Replacing the long-range repulsion in a 10-dot piece of the triangular lattice by a short-range lower bound

The dots, with one orbital each, lie on a triangular grid:

 1   2       3   4
       5   6   7   8
             9  10

The 15 nearest-neighbour bonds are 1–2, 3–4, 5–6–7–8, 9–10, 2–5, 3–6, 3–7, 4–7, 4–8, 6–9, 7–9, 7–10 and 8–10. The Hamiltonian is H = −t Σ hᵢⱼ + U Σ nᵢ↑nᵢ↓ + Σ Vᵢⱼnᵢnⱼ, where hᵢⱼ = Σσ (c†ᵢσ cⱼσ + h.c.) hops along a bond. Here t = 1 and U = 12, so energies are in units of t. The last sum has each pair of dots once. At r spacings apart, Vᵢⱼ is 3/r rounded to 0.01.

E₀ is the lowest energy of this finite extended Hubbard model with four electrons. How much of the repulsion can a short-range model keep, while staying below it as an operator?

Bounds are rounded outwards (lower ones down, upper ones up), and the uniform repulsion W is rounded down. Errors come from the printed numbers.

Up to one-body terms the repulsion is ½Σᵢⱼ Vᵢⱼnᵢnⱼ, with Vᵢᵢ = U. Some of its rows are:
dot 1: 12.00, 3.00, 1.00, 0.75, 1.73, 1.13, 0.83, 0.65, 0.87, 0.69
dot 2: 3.00, 12.00, 1.50, 1.00, 3.00, 1.73, 1.13, 0.83, 1.13, 0.87
dot 3: 1.00, 1.50, 12.00, 3.00, 1.73, 3.00, 3.00, 1.73, 1.73, 1.50
dot 4: 0.75, 1.00, 3.00, 12.00, 1.13, 1.73, 3.00, 3.00, 1.50, 1.73
dot 5: 1.73, 3.00, 1.73, 1.13, 12.00, 3.00, 1.50, 1.00, 1.73, 1.13
dot 6: 1.13, 1.73, 3.00, 1.73, 3.00, 12.00, 3.00, 1.50, 3.00, 1.73
dot 7: 0.83, 1.13, 3.00, 3.00, 1.50, 3.00, 12.00, 3.00, 3.00, 3.00
dot 8: 0.65, 0.83, 1.73, 3.00, 1.00, 1.50, 3.00, 12.00, 1.73, 3.00

Put xᵢ = nᵢ − ρᵢ, with ρ = (0.84, 0.36, 0.21, 0.36, 0.58, 0.27, 0.38, 0.39, 0.24, 0.37) rounded from the density of H's numerical ground state and adjusted so that Σxᵢ = 0; all eigenvalues below are on such neutral vectors. If V − W is positive semidefinite on them, dropping ½x·(V − W)x can only lower the energy. This is Onsager's argument, and it leaves the repulsion W and a one-body potential. The simpler model's ground state, tried in the full H, also gives an upper bound. A uniform on-site W can be as large as V's least eigenvalue, 7.857, whose charge pattern is (0.04, −0.17, 0.35, −0.34, 0.31, −0.58, 0.17, 0.24, 0.32, −0.33). With W = 7.85, the dropped term's mean in H's numerical ground state is spread over V's eigenvectors as follows.

eigenvalue v | ⟨x²⟩ along it | ½(v − 7.85)⟨x²⟩
7.857 | 0.3247 | 0.001
8.195 | 0.3400 | 0.059
8.459 | 0.3474 | 0.106
8.722 | 0.2856 | 0.125
8.822 | 0.2847 | 0.138
9.897 | 0.2170 | 0.222
11.736 | 0.1818 | 0.353
11.967 | 0.1613 | 0.332
15.558 | 0.0587 | 0.226

A small semidefinite program then chooses, for each of two ranges, a W that is positive semidefinite on neutral vectors and makes that mean nearly least, and V − W ⪰ 0 is checked exactly after rounding. The table has each entry where some W isn't 0.

dot or pair | V | W on-site | W up to one bond
1 | 12.00 | 9.90 | 10.66
2 | 12.00 | 7.39 | 9.96
3 | 12.00 | 8.11 | 10.04
4 | 12.00 | 7.99 | 10.22
5 | 12.00 | 8.84 | 9.16
6 | 12.00 | 6.91 | 9.47
7 | 12.00 | 8.13 | 10.15
8 | 12.00 | 7.99 | 9.97
9 | 12.00 | 8.15 | 9.92
10 | 12.00 | 8.04 | 10.24
1–2 | 3.00 | 0 | 1.50
2–5 | 3.00 | 0 | 0.75
3–4 | 3.00 | 0 | 1.42
3–6 | 3.00 | 0 | 1.11
3–7 | 3.00 | 0 | 1.26
4–7 | 3.00 | 0 | 1.30
4–8 | 3.00 | 0 | 1.27
5–6 | 3.00 | 0 | 0.81
6–7 | 3.00 | 0 | 1.09
6–9 | 3.00 | 0 | 1.12
7–8 | 3.00 | 0 | 1.22
7–9 | 3.00 | 0 | 1.15
7–10 | 3.00 | 0 | 1.27
8–10 | 3.00 | 0 | 1.29
9–10 | 3.00 | 0 | 1.39

Each interacting model's energy is certified by Cholesky factorization in every spin sector, in about 0.3 s. The best determinant found, with Sᶻ = 1, gives 1.615, which is 0.880 above the last row's upper bound. Errors are measured from that bound, as shares of this correlation energy.

W | largest eigenvalue of V − W | dropped term's mean in H's state | Σ⟨nᵢ↑nᵢ↓⟩ in the simpler model | E₀ ≥ | E₀ ≤ | lower bound's error
none (Hartree) | 15.56 | 10.202 | 0.76 | −15.538 | 11.758 | 1849%
uniform on-site | 7.71 | 1.562 | 0.07 | −1.066 | 1.120 | 205%
on-site | 7.26 | 1.295 | 0.06 | −0.715 | 0.933 | 165%
up to one bond | 3.17 | 0.318 | 0.05 | 0.387 | 0.770 | 40%
all of V | 0.00 | 0.000 | 0.05 | 0.734 | 0.735 | –

Cutting V off in the fluctuations x, while keeping the one-body potential, isn't safe. Taking U alone or U and the bonds' Vᵢⱼ as W leaves least eigenvalues of −4.14 and −3.70 in V − W, and gives energies of about 3.557 and 0.846, both above E₀.